Seven quantum particles joined as a network of 11 bonds: bounds from springs

Seven distinguishable particles of mass 1 move in the one-dimensional continuum at zero total momentum. They are bonded along 12, 13, 14, 15, 23, 27, 37, 45, 46, 56, 67, and H = Σpᵢ²/2mᵢ + Σ_bonds v(r), with ħ = 1. Bound the ground-state energy E for v = √r and v = r.

Bounds are rounded outwards (lower ones down, upper ones up), and the constants in their formulas in the safe direction; error margins can move even an exact value by one in its last digit. Percentages come from the printed numbers.

If the kinetic energy is at least Σap², with each p conjugate to its bond, then E is at least the sum of the lowest levels e(a) of ap² + v. The naive split divides each particle's 1/2m equally among its bonds. Any springs kr²/2 on the bonds give a split that wastes nothing: if their ground state has ⟨r²⟩ = (1/2)D on a bond, then a = kD²/2 and p = Σₗ⟨rₗ·r⟩pₗ/⟨r²⟩ (optimized Hall–Post). In the tables D, a and e are rounded down in turn, and sums count each bond of a row. For k = 1 the normal modes' z = ω² solve (z − 4)²(z² − 6z + 6)(z² − 8z + 14) = 0, and are 1.27, 2.59, 4, 4, 4.73, 5.41, so Σω = ΣD ≈ 11.24.
bonds | naive a | D | a
12, 13, 14, 15 | 1/8 + 1/6 = 7/24 | 1.00478 | 0.50479
23, 45 | 1/6 + 1/6 = 1/3 | 0.99999 | 0.49999
27, 37, 46, 56 | 1/6 + 1/6 = 1/3 | 1.02916 | 0.52958
67 | 1/6 + 1/6 = 1/3 | 1.10045 | 0.60549

For v = √r, scaling gives e(a) ≥ 1.05961 a^(1/5). The best springs obey k ∝ 1/D^(3/4), solved by iteration (0.06 s) and rounded.
bond | naive e | e at k = 1 | tuned k | D | a | e
12 (×4) | 0.828 | 0.92420 | 1 | 1.00762 | 0.50764 | 0.92524
23 (×2) | 0.850 | 0.92244 | 1 | 1.00377 | 0.50377 | 0.92383
27 (×4) | 0.850 | 0.93310 | 0.97 | 1.04378 | 0.52839 | 0.93268
67 | 0.850 | 0.95844 | 0.91 | 1.13821 | 0.58946 | 0.95331
Summing over bonds gives E ≥ 9.262 (naive), 10.23252 (k = 1) and 10.23265 (tuned k). Parabolas α + 0.754 kr²/2 that touch v lie above it, so envelope theory gives Σα + (1/2)Σω ≤ 7.242 + 5.562 × √0.754, and E ≤ 12.072. A Gaussian with variances sD has ⟨H⟩ ≤ 1.3905/s + 9.1143 s^(1/4), so E ≤ 10.322 at s = 0.674. Write it as exp(−ρ²/4s). Any function of this hyperradius ρ sees at most −0.92700∇² + 6.0129 √ρ in 6 dimensions, the operator that reproduces those terms, so E ≤ 10.296.
Thus 10.23265 ≤ E ≤ 10.296. Relative to the best upper bound, the three splits fall short by 10%, 0.62% and 0.62%, and the envelope misses by 17%. Tuning the springs closes under 1% of the gap left at k = 1.

For v = r, scaling gives e(a) ≥ 1.01879 a^(1/3). The best springs obey k ∝ 1/√D, solved by iteration (0.06 s) and rounded.
bond | naive e | e at k = 1 | tuned k | D | a | e
12 (×4) | 0.6756 | 0.811188 | 1 | 1.00666 | 0.50668 | 0.812199
23 (×2) | 0.7063 | 0.808608 | 1 | 1.00250 | 0.50250 | 0.809959
27 (×4) | 0.7063 | 0.824255 | 0.98 | 1.03881 | 0.52877 | 0.823835
67 | 0.7063 | 0.861893 | 0.94 | 1.12519 | 0.59504 | 0.856906
Summing over bonds gives E ≥ 7.6465 (naive), 9.020881 (k = 1) and 9.020960 (tuned k). Parabolas α + 1.59 kr²/2 that touch v lie above it, so envelope theory gives Σα + (1/2)Σω ≤ 3.5049 + 5.5808 × √1.59, and E ≤ 10.5421. A Gaussian with variances sD has ⟨H⟩ ≤ 1.3952/s + 8.8992 √s, so E ≤ 9.0688 at s = 0.462. Functions of its hyperradius see at most −0.93014∇² + 3.7870 ρ in 6 dimensions, so E ≤ 9.0538.
Thus 9.020960 ≤ E ≤ 9.0538. Relative to the best upper bound, the three splits fall short by 16%, 0.36% and 0.36%, and the envelope misses by 16%. Tuning the springs closes under 1% of the gap left at k = 1.